Casimir bounds for a Heisenberg magnet on an infinite decorated chain of four sites per cell

Site i has spin sᵢ and spin vector Sᵢ (ħ = 1). H is the sum of h over all shifts of the site numbers by multiples of 4. Enclose the ground-state energy per cell, e₀, for
  (a) h = S₁·S₂ + S₁·S₃ + 3S₁·S₄ + 3S₂·S₃ + 3S₃·S₄ + S₃·S₆ + S₄·S₈, with all spins 1/2
  (b) h = 2S₁·S₂ + S₁·S₃ + 3S₁·S₄ + S₂·S₃ + S₃·S₄ + 3S₃·S₆ + 2S₄·S₈, with all spins 1/2
  (c) h = 3S₁·S₂ + 2S₁·S₃ + 3S₁·S₄ + 2S₂·S₃ + 2S₃·S₄ + 2S₃·S₆ + 2S₄·S₈, with all spins 1/2

(a) Giving each term its own lowest eigenvalue, e₀ ≥ −39/4. Larger blocks can do better, and the addition of angular momenta solves some of them. Translates of a term count as the same term.

If the spins of two groups of sites add up to p ≥ q, the scalar product of their spin vectors is at least −q(p + 1). Allowing stars (a site with some of its neighbours), write h as the sum of the left sides in
  2S₂·S₃ ≥ −2·(1/2)·(3/2) = −3/2
  S₁·(S₂ + S₄) ≥ −(1/2)·2 = −1
  S₃·(S₁ + S₂ + S₄ + S₆) ≥ −(1/2)·3 = −3/2
  (3/2)S₄·(S₁ + S₃) ≥ −(3/2)·(1/2)·2 = −3/2
  (1/2)S₈·(S₄ + S₅ + S₇ + S₁₂) ≥ −(1/2)·(1/2)·3 = −3/4
The shared terms add up: 2 + 1 = 3 for S₂·S₃; 1 + 3/2 + 1/2 = 3 for S₁·S₄, S₃·S₄; (1/2)·2 = 1 for S₄·S₈. So e₀ ≥ −25/4 = −6.25.

Over all pairs of a group with total spin S, Σ Sᵢ·Sⱼ = [S(S+1) − Σ sᵢ(sᵢ+1)]/2. Allowing fully connected groups, write h as the sum of the left sides in
  2S₂·S₃ ≥ −3/2
  S₆·(S₃ + S₅ + S₇) ≥ −(1/2)·(5/2) = −5/4
  (3/2)S₄·(S₁ + S₃) ≥ −3/2
  (1/2)S₈·(S₄ + S₅ + S₇ + S₁₂) ≥ −3/4
  S₁·S₃ + S₁·S₄ + S₃·S₄ ≥ (3/4 − 3·(3/4))/2 = −3/4
Here 2 + 1 = 3 for S₂·S₃; 3/2 + 1/2 + 1 = 3 for S₁·S₄, S₃·S₄; (1/2)·2 = 1 for S₄·S₈. So e₀ ≥ −23/4 = −5.75. Allowing bipartite blocks (two groups with every bond between them) gains nothing.

For an upper bound, take the state, repeated every four sites, with
  S₂ + S₄ (spin 1) and S₁ + S₃ (spin 1) coupled to spin 0, with scalar product −2
In a group of sites at its largest spin p, Sᵢ acts as sᵢ/p times the group's spin, and an inner bond gives sᵢsⱼ. A bond between separate factors of the state gives ⟨Sᵢᶻ⟩⟨Sⱼᶻ⟩. This gives ⟨h⟩ = −1/2 + 1/4 + 3·(−1/2) + 3·(−1/2) + 3·(−1/2) = −19/4 = −4.75.

Hence −5.75 ≤ e₀ ≤ −4.75, a gap of 21% of the trial energy's depth below the spectrum's mean (at 0). A ring of 12 sites gives −4.978 (uncertified).

(b) Term by term, e₀ ≥ −39/4.

Allowing stars, write h as the sum of the left sides in
  S₁·S₄ ≥ −(1/2)·(3/2) = −3/4
  2S₆·S₃ ≥ −3/2
  S₁·(S₂ + S₃ + S₄) ≥ −5/4
  S₆·(S₃ + S₅ + S₇) ≥ −5/4
  S₈·(S₄ + S₅ + S₇ + S₁₂) ≥ −3/2
Here 1 + 1 + 1 = 3 for S₁·S₄; 2 + 1 = 3 for S₃·S₆; 1 + 1 = 2 for S₁·S₂; 1·2 = 2 for S₄·S₈. So e₀ ≥ −25/4 = −6.25.

Allowing fully connected groups, write h as the sum of the left sides in
  S₁·S₄ ≥ −3/4
  S₆·S₃ ≥ −3/4
  S₆·(S₃ + S₅) ≥ −1
  S₆·(S₃ + S₅ + S₇) ≥ −5/4
  S₈·(S₄ + S₅ + S₁₂) ≥ −5/4
  S₁·S₃ + S₁·S₄ + S₃·S₄ ≥ −3/4
Here 1 + 1 + 1 = 3 for S₁·S₄, S₃·S₆; 1 + 1 = 2 for S₁·S₂; 1·2 = 2 for S₄·S₈. So e₀ ≥ −23/4 = −5.75. Allowing bipartite blocks gains nothing.

For an upper bound, take the state, repeated every four sites, with
  the singlets S₁·S₄ = S₃·S₆ = −3/4
This gives ⟨h⟩ = 3·(−3/4) + 3·(−3/4) = −9/2 = −4.5.

Hence −5.75 ≤ e₀ ≤ −4.5, a gap of 28% of the trial energy's depth below the spectrum's mean (at 0). A ring of 12 sites gives −4.804.

(c) Term by term, e₀ ≥ −12.

Allowing stars, write h as the sum of the left sides in
  S₁·(S₂ + S₄) ≥ −1
  S₁·(S₂ + S₃ + S₄) ≥ −5/4
  S₆·(S₃ + S₅ + S₇) ≥ −5/4
  S₃·(S₁ + S₂ + S₄ + S₆) ≥ −3/2
  S₈·(S₄ + S₅ + S₇ + S₁₂) ≥ −3/2
Here 1 + 1 + 1 = 3 for S₁·S₂, S₁·S₄; 1 + 1 = 2 for S₁·S₃, S₃·S₆, S₂·S₃, S₃·S₄; 1·2 = 2 for S₄·S₈. So e₀ ≥ −13/2 = −6.5.

Allowing fully connected groups, write h as the sum of the left sides in
  (1/2)S₁·(S₂ + S₄) ≥ −(1/2)·(1/2)·2 = −1/2
  (1/2)S₆·(S₃ + S₅) ≥ −1/2
  (3/2)S₆·(S₃ + S₅ + S₇) ≥ −(3/2)·(1/2)·(5/2) = −15/8
  (1/2)S₈·(S₄ + S₅ + S₁₂) ≥ −(1/2)·(1/2)·(5/2) = −5/8
  (1/2)S₈·(S₄ + S₅ + S₇ + S₁₂) ≥ −(1/2)·(1/2)·3 = −3/4
  (1/2)[S₁·S₂ + S₁·S₃ + S₂·S₃] ≥ (1/2)(3/4 − 3·(3/4))/2 = −3/8
  (3/2)[S₁·S₃ + S₁·S₄ + S₃·S₄] ≥ (3/2)(3/4 − 3·(3/4))/2 = −9/8
Here 1/2 + 1/2 + 3/2 + 1/2 = 3 for S₁·S₂; 1/2 + 1/2 + 1/2 + 3/2 = 3 for S₁·S₄; 1/2 + 3/2 = 2 for S₃·S₆, S₃·S₄, S₁·S₃; 3/2 + 1/2 = 2 for S₂·S₃; (1/2)·2 + (1/2)·2 = 2 for S₄·S₈. So e₀ ≥ −23/4 = −5.75. Allowing bipartite blocks gains nothing.

For an upper bound, take the state, repeated every four sites, with
  S₁ + S₃ (spin 1) and S₂ + S₄ (spin 1) coupled to spin 0, with scalar product −2
This gives ⟨h⟩ = 3·(−1/2) + 2·(1/4) + 3·(−1/2) + 2·(−1/2) + 2·(−1/2) = −9/2 = −4.5.

Hence −5.75 ≤ e₀ ≤ −4.5, a gap of 28% of the trial energy's depth below the spectrum's mean (at 0). A ring of 12 sites gives −4.706.